Building Bazley's bound for ¹A₁, ³A₁ and ³E in two electrons on charges 3/2, 1, 3/2, 3/2 and 3/2 (trigonal bipyramid, R = 1.5 bohr)

Two electrons move in the continuum around fixed point charges: X(1) and X(2) are the poles of a trigonal bipyramid with every edge R, and X(3), X(4) and X(5) go round its equator, where R = 1.5. In atomic units Ĥ = h₁ + h₂ + 1/r₁₂, with h = −∇²/2 − (3/2)/r_X(1) − 1/r_X(2) − (3/2)/r_X(3) − (3/2)/r_X(4) − (3/2)/r_X(5). Energies omit the Coulomb energy among the centres, 3·(3/2)/1.5 + 6·(9/4)/1.5 + (3/2)/2.449 ≈ 12.612. The point group is C3v, with X(1) at (0, 0, 1.14), X(2) at (0, 0, −1.31) and X(3) at (0.87, 0, −0.09) and the others placed by symmetry. In each of the sectors ¹A₁ (totally symmetric), ³A₁ and ³E (transforming like x), the levels are E₀ ≤ E₁ ≤ …, with each multiplet counted once. Which configurations carry the lower bound on E₀?

Bounds are rounded outwards (lower ones down, upper ones up). Gaps and percentages come from the printed numbers.

The states of h below −1.15 are counted by the eigenvalues above 1 of its Birman–Schwinger kernel. Expanding that in 1425 Sturmians, with a bound on the rest, shows that eigenvalue number 30 is at most 0.962, so there are only 29: 10×a₁ + 9×e + a₂. Gaussian orbitals |i⟩ approximate those, and 2×a₁ + 2×e more, marked °, allow for correlation. Bounds on their residuals prove h ≥ Σ eᵢ|i⟩⟨i| − 1.15(1 − P), where P projects on all 35. These are the main ones used below, with their radius about the centre of charge, their mean inverse distance from each kind of centre (which shows where they sit) and their e:

orbital | √⟨r²⟩ | ⟨1/r_X(1)⟩ | ⟨1/r_X(2)⟩ | ⟨1/r_X(3)⟩ | e
1a₁ | 0.990 | 0.91 | 0.72 | 1.06 | −5.516
2a₁ | 1.35 | 1.36 | 0.80 | 0.73 | −4.093
1e | 1.26 | 0.66 | 0.63 | 1.05 | −4.044
3a₁ | 1.67 | 0.81 | 1.14 | 0.68 | −3.041
4a₁ | 2.0 | 0.57 | 0.51 | 0.61 | −2.603
2e | 1.9 | 0.60 | 0.48 | 0.66 | −2.445
3e | 1.9 | 0.56 | 0.59 | 0.60 | −2.379
5a₁ | 2.7 | 0.56 | 0.46 | 0.44 | −2.005
4e | 2.6 | 0.42 | 0.42 | 0.51 | −2.004
7a₁ | 3.3 | 0.40 | 0.47 | 0.38 | −1.591
8a₁ | 3.1 | 0.38 | 0.38 | 0.44 | −1.529
11a₁° | 2.6 | 0.82 | 0.65 | 0.68 | −0.847

Without repulsion a configuration has its bare energy, the sum of its e. A state with an electron outside P is only known to lie above −5.516 − 1.15 = −6.666, a ceiling on every bound from these orbitals. Bazley's projection restores part of the repulsion: by Cauchy–Schwarz, 1/r₁₂ is at least the operator that is (Q r₁₂ Q)⁻¹ on a set Q of configurations and 0 elsewhere, so that replacement lowers every level. A bound is set either by an eigenvalue of the matrix inside Q or by something left outside. Q starts from the lowest configuration. Each later step adds the lowest one outside if that holds the bound down, and otherwise the one that gains most at that step. The first few give a certificate: with their bare energies D on a diagonal and a rounded matrix M ≥ Q r₁₂ Q, completing squares in D + M⁻¹ − x leaves as many negative ones as there are eigenvalues below x. That is done with the exact M⁻¹ and shown rounded, without terms under 0.0005, and rounding M and x can leave it a little below the table's row for the same configurations. The conclusions use each table's last row, and not these short certificates.

¹A₁ has 12·13/2 (a₁⊗a₁) + 11·12/2 (e⊗e) + 1·2/2 (a₂⊗a₂) = 145 configurations. From above, 128 correlated Gaussians give −10.1093, which leaves 0.9227 to recover from bare (1a₁)².

added to Q | its bare energy | bound set by | E₀ ≥ | recovered
(1a₁)² | −5.516 − 5.516 = −11.032 | Q's matrix | −10.256 | 84.1%
(1e)² | −4.044 − 4.044 = −8.088 | Q's matrix | −10.227 | 87.2%
1a₁ 4a₁ | −5.516 − 2.603 = −8.119 | Q's matrix | −10.212 | 88.9%
(2a₁)² | −4.093 − 4.093 = −8.186 | Q's matrix | −10.197 | 90.5%
1a₁ 3a₁ | −5.516 − 3.041 = −8.557 | Q's matrix | −10.191 | 91.1%
1e 4e | −4.044 − 2.004 = −6.048 | Q's matrix | −10.186 | 91.7%
1a₁ 11a₁° | −5.516 − 0.847 = −6.363 | Q's matrix | −10.183 | 92.0%
all 145 |  | Q's matrix | −10.154 | 95.2%

For the first three, with x = −10.213:

rows of M | rows of M⁻¹, to four decimals | diagonal of D + M⁻¹ − x
1.289  −0.301  −0.289 | 0.8318  0.1472  0.0965 | 0.0128
−0.301  1.512  0.288 | 0.1472  0.7056  −0.0783 | 2.8306
−0.289  0.288  2.052 | 0.0965  −0.0783  0.5119 | 2.6059

The quadratic form is about 2.831(v₂ + 0.052v₁ − 0.028v₃)² + 2.604(v₃ + 0.039v₁)² + 0.0013v₁². Outside Q nothing is below 1a₁ 2a₁ at −9.609, so E₀ ≥ −10.213, against the table's −10.212.

³A₁ has 12·11/2 (a₁⊗a₁) + 11·10/2 (e⊗e) = 121 configurations. From above, 128 correlated Gaussians give −8.9794, which leaves 0.6296 to recover from bare 1a₁ 2a₁.

added to Q | its bare energy | bound set by | E₀ ≥ | recovered
1a₁ 2a₁ | −5.516 − 4.093 = −9.609 | Q's matrix | −9.042 | 90.1%
2a₁ 3a₁ | −4.093 − 3.041 = −7.134 | Q's matrix | −9.027 | 92.4%
1a₁ 5a₁ | −5.516 − 2.005 = −7.521 | Q's matrix | −9.021 | 93.4%
1e 3e | −4.044 − 2.379 = −6.423 | Q's matrix | −9.018 | 93.9%
2a₁ 4a₁ | −4.093 − 2.603 = −6.696 | Q's matrix | −9.014 | 94.5%
2a₁ 7a₁ | −4.093 − 1.591 = −5.684 | Q's matrix | −9.013 | 94.7%
2a₁ 11a₁° | −4.093 − 0.847 = −4.940 | Q's matrix | −9.010 | 95.1%
all 121 |  | Q's matrix | −8.998 | 97.0%

For the first three, with x = −9.022:

rows of M | rows of M⁻¹, to four decimals | diagonal of D + M⁻¹ − x
1.763  −0.357  −0.260 | 0.5923  0.0850  0.0531 | 0.0053
−0.357  2.403  0.135 | 0.0850  0.4295  −0.0134 | 2.3175
−0.260  0.135  2.682 | 0.0531  −0.0134  0.3787 | 1.8797

The quadratic form is about 2.318(v₂ + 0.037v₁ − 0.006v₃)² + 1.880(v₃ + 0.029v₁)² + 0.0006v₁². Outside Q nothing is below 1a₁ 3a₁ at −8.557, so E₀ ≥ −9.022, against the table's −9.021.

³E has 12·11 (a₁⊗e) + 11·10/2 (e⊗e) + 11·1 (e⊗a₂) = 198 configurations. From above, 128 correlated Gaussians give −8.9036, which leaves 0.6564 to recover from bare 1a₁ 1e.

added to Q | its bare energy | bound set by | E₀ ≥ | recovered
1a₁ 1e | −5.516 − 4.044 = −9.560 | Q's matrix | −8.970 | 89.9%
1e 4a₁ | −4.044 − 2.603 = −6.647 | Q's matrix | −8.957 | 91.9%
1a₁ 4e | −5.516 − 2.004 = −7.520 | Q's matrix | −8.952 | 92.6%
1e 2e | −4.044 − 2.445 = −6.489 | Q's matrix | −8.948 | 93.2%
2a₁ 3e | −4.093 − 2.379 = −6.472 | Q's matrix | −8.946 | 93.5%
1e 11a₁° | −4.044 − 0.847 = −4.891 | Q's matrix | −8.944 | 93.8%
1e 8a₁ | −4.044 − 1.529 = −5.573 | Q's matrix | −8.942 | 94.1%
all 198 |  | Q's matrix | −8.925 | 96.7%

For the first three, with x = −8.953:

rows of M | rows of M⁻¹, to four decimals | diagonal of D + M⁻¹ − x
1.696  −0.316  −0.251 | 0.6121  0.0790  0.0524 | 0.0051
−0.316  2.316  0.199 | 0.0790  0.4448  −0.0261 | 2.7508
−0.251  0.199  2.634 | 0.0524  −0.0261  0.3866 | 1.8196

The quadratic form is about 2.751(v₂ + 0.029v₁ − 0.009v₃)² + 1.819(v₃ + 0.029v₁)² + 0.0013v₁². Outside Q nothing is below 2a₁ 1e at −8.137, so E₀ ≥ −8.953, against the table's −8.952.

Taking out of the full Q every configuration with an orbital of one symmetry lowers the bounds by:

orbitals | ¹A₁ | ³A₁ | ³E
a₁ | 0.878 (to bare (1a₁)²) | 0.611 (to bare 1a₁ 2a₁) | 0.635 (to bare 1a₁ 1e)
e | 0.037 | 0.009 | 0.635 (to bare 1a₁ 1e)
a₂ | under 0.001 | unused | under 0.001

The full bounds took 27 s. In the vector that attains each (uncertified), the slack comes from the projected repulsion and from replacing h by e. Those two parts reach from the unrounded bound up to that vector's own true energy, and so need not add up to the gap to the Gaussians' upper bound. That gap is also given relative to the ionization energy (the ion's ground energy, from a separate trial function, less this level's upper bound: −5.513 + 10.109 = 4.596 for ¹A₁, −5.513 + 8.979 = 3.466 for ³A₁, −5.513 + 8.903 = 3.390 for ³E).

sector | leading weights | true − projected repulsion | ⟨h₁ + h₂⟩ − bare | gap
¹A₁ | (1a₁)² 0.987, (1e)² 0.0043, 1a₁ 4a₁ 0.0030 | 0.8898 − 0.8413 = 0.0485 | 0.0053 | 0.0447 (0.97%)
³A₁ | 1a₁ 2a₁ 0.995, 2a₁ 3a₁ 0.0019, 1a₁ 5a₁ 0.0011 | 0.6165 − 0.5998 = 0.0167 | 0.0041 | 0.0186 (0.54%)
³E | 1a₁ 1e 0.996, 1e 4a₁ 0.0012, 1a₁ 4e 0.0012 | 0.6417 − 0.6240 = 0.0177 | 0.0061 | 0.0214 (0.63%)